Which solvable potential comes closest to a Coulomb potential with core polarization?

In the continuum in three dimensions, H = −½∇² + V(r) in atomic units, with V(r) = −1/r − 3/(r² + 1)². With n radial nodes, bound the levels (n = 1, ℓ = 0), (n = 0, ℓ = 2), (n = 1, ℓ = 1) and (n = 2, ℓ = 0) by pointwise comparison with solvable potentials. Errors, in brackets, are relative to the binding energy.

Bounds are rounded outwards (lower ones down, upper ones up). Errors and the gap come from the printed numbers.

Let U be V plus the centrifugal term. If U − W ≥ c everywhere, min–max puts each level above c plus W's level, and U − W ≤ c puts it below. Each c is proved in interval arithmetic, for rounded parameters. Only some of the forms tried are listed. On each side the last is the best, leaving aside any that barely improves on a simpler one. Errors are measured from the middle of the node count's interval.

For n = 1, ℓ = 0, U = −1/r − 3/(r² + 1)², and a validated node count gives −0.1982 < E < −0.1981.
- The Eckart form, W = ½[s(s − 1)α²/sinh²(αr) − bα coth(αr)], has the level ½[−b²/(2n + 2s)² − α²(n + s)²] if b > 2α(n + s)². With α = 0.42, s = 1 and b = 4.97: W = −1.0437 coth(0.42r) and U − W ≥ 0.8568, tightest at r ≈ 0.80 and 3.6. Adding ½[−(4.97/4)² − 0.84²] ≈ −1.1247 gives E ≥ −0.268 (35%).
- The Coulomb form, W = ½[s(s − 1)/r² − b/r], has the level ½[−b²/(2n + 2s)²]. With s = 1 and b = 2: W = −1/r and U − W ≤ 0, tightest at r = ∞. Adding ½[−(2/4)²] ≈ −0.1250 gives E ≤ −0.125 (37%).
- Kratzer, with s = 1.01 and b = 2.49: W = 0.00505/r² − 1.245/r and U − W ≤ 0.0527, tightest at r ≈ 3.4. Adding ½[−(2.49/4.02)²] ≈ −0.1918 gives E ≤ −0.139 (30%).
The gap is 65%. This is how far the two best curves lie from U:
r | 0.57 | 2.4 | 3.7 | 5.6 | 8
probability inside r | 2% | 15% | 49% | 85% | 98%
Eckart, below | 0.122 | 0.025 | 0.0004 | 0.025 | 0.064
Kratzer, above | 1.347 | 0.017 | 0.001 | 0.012 | 0.023

For n = 0, ℓ = 2, U = −1/r − 3/(r² + 1)² + 3/r², and a validated node count gives −0.05711 < E < −0.05710.
- Kratzer, with s = 2.58 and b = 1.58: W = 2.0382/r² − 0.79/r and U − W ≥ −0.01196, tightest at r ≈ 8.4. Adding ½[−(1.58/5.16)²] ≈ −0.04688 gives E ≥ −0.0589 (3.1%).
- The Pöschl–Teller form, W = ½[α²s(s − 1)/sinh²(αr) − α²b(b + 1) sech²(αr)], has the level ½[−α²(b − s − 2n)²] if b > s + 2n. With α = 0.11, s = 1.83 and b = 3.44: W = 0.009189345/sinh²(0.11r) − 0.09240528 sech²(0.11r) and U − W ≥ −0.04273, tightest at r ≈ 5.1 and 13. Adding ½[−(0.11·1.61)²] ≈ −0.01568 gives E ≥ −0.0585 (2.4%).
- Pöschl–Teller, with α = 0.079, s = 3 and b = 6.84: W = 0.018723/sinh²(0.079r) − 0.1673386848 sech²(0.079r) and U − W ≤ 0.00005, tightest at r ≈ 10 and ∞. Adding ½[−(0.079·3.84)²] ≈ −0.04601 gives E ≤ −0.0459 (20%).
- Coulomb, with s = 3 and b = 2: W = 3/r² − 1/r and U − W ≤ 0, tightest at r = ∞. Adding ½[−(2/6)²] ≈ −0.05556 gives E ≤ −0.0555 (2.8%).
- Kratzer, with s = 3.01 and b = 2.04: W = 3.02505/r² − 1.02/r and U − W ≤ 0.00147, tightest at r ≈ 9.3. Adding ½[−(2.04/6.02)²] ≈ −0.05742 gives E ≤ −0.0559 (2.1%).

For n = 1, ℓ = 1, U = −1/r − 3/(r² + 1)² + 1/r², and a validated node count gives −0.07089 < E < −0.07088.
- Pöschl–Teller, with α = 0.33, s = 0.96 and b = 3.22: W = −0.00209088/sinh²(0.33r) − 0.73988838 sech²(0.33r) and U − W ≥ −0.09575, tightest at r ≈ 0.86 and 7.5. Adding ½[−(0.33·0.26)²] ≈ −0.00368 gives E ≥ −0.0995 (40%).
- Kratzer, with s = 1.19 and b = 1.73: W = 0.11305/r² − 0.865/r and U − W ≥ −0.00525, tightest at r ≈ 1.1 and 13. Adding ½[−(1.73/4.38)²] ≈ −0.07800 gives E ≥ −0.0833 (18%).
- Eckart, with α = 0.096, s = 1.44 and b = 2.23: W = 0.0029196288/sinh²(0.096r) − 0.10704 coth(0.096r) and U − W ≥ 0.05098, tightest at r ≈ 9.2. Adding ½[−(2.23/4.88)² − 0.23424²] ≈ −0.13184 gives E ≥ −0.0809 (14%).
- The oscillator form, W = ½[s(s − 1)/r² + b²r²], has the level ½[b(4n + 2s + 1)]. With s = 2 and b = 0.011: W = 1/r² + 0.0000605r² and U − W ≤ −0.0742, tightest at r ≈ 20. Adding ½[0.011·9] ≈ 0.04950 gives E ≤ −0.0247 (65%).
- Pöschl–Teller, with α = 0.054, s = 2 and b = 8.56: W = 0.002916/sinh²(0.054r) − 0.1193133888 sech²(0.054r) and U − W ≤ 0.00005, tightest at r ≈ 14 and ∞. Adding ½[−(0.054·4.56)²] ≈ −0.03032 gives E ≤ −0.0302 (57%).
- Coulomb, with s = 2 and b = 2: W = 1/r² − 1/r and U − W ≤ 0, tightest at r = ∞. Adding ½[−(2/6)²] ≈ −0.05556 gives E ≤ −0.0555 (22%).

For n = 2, ℓ = 0, U = −1/r − 3/(r² + 1)², and a validated node count gives −0.07329 < E < −0.07328.
- Eckart, with α = 0.18, s = 1 and b = 4.31: W = −0.3879 coth(0.18r) and U − W ≥ 0.30783, tightest at r ≈ 0.65 and 8.6. Adding ½[−(4.31/6)² − 0.54²] ≈ −0.40380 gives E ≥ −0.0960 (31%).
- Coulomb, with s = 1 and b = 2: W = −1/r and U − W ≤ 0, tightest at r = ∞. Adding ½[−(2/6)²] ≈ −0.05556 gives E ≤ −0.0555 (24%).

By these comparisons, the step from (n = 2, ℓ = 0) up to (n = 1, ℓ = 1) is between −0.026 and 0.041, which leaves their order open.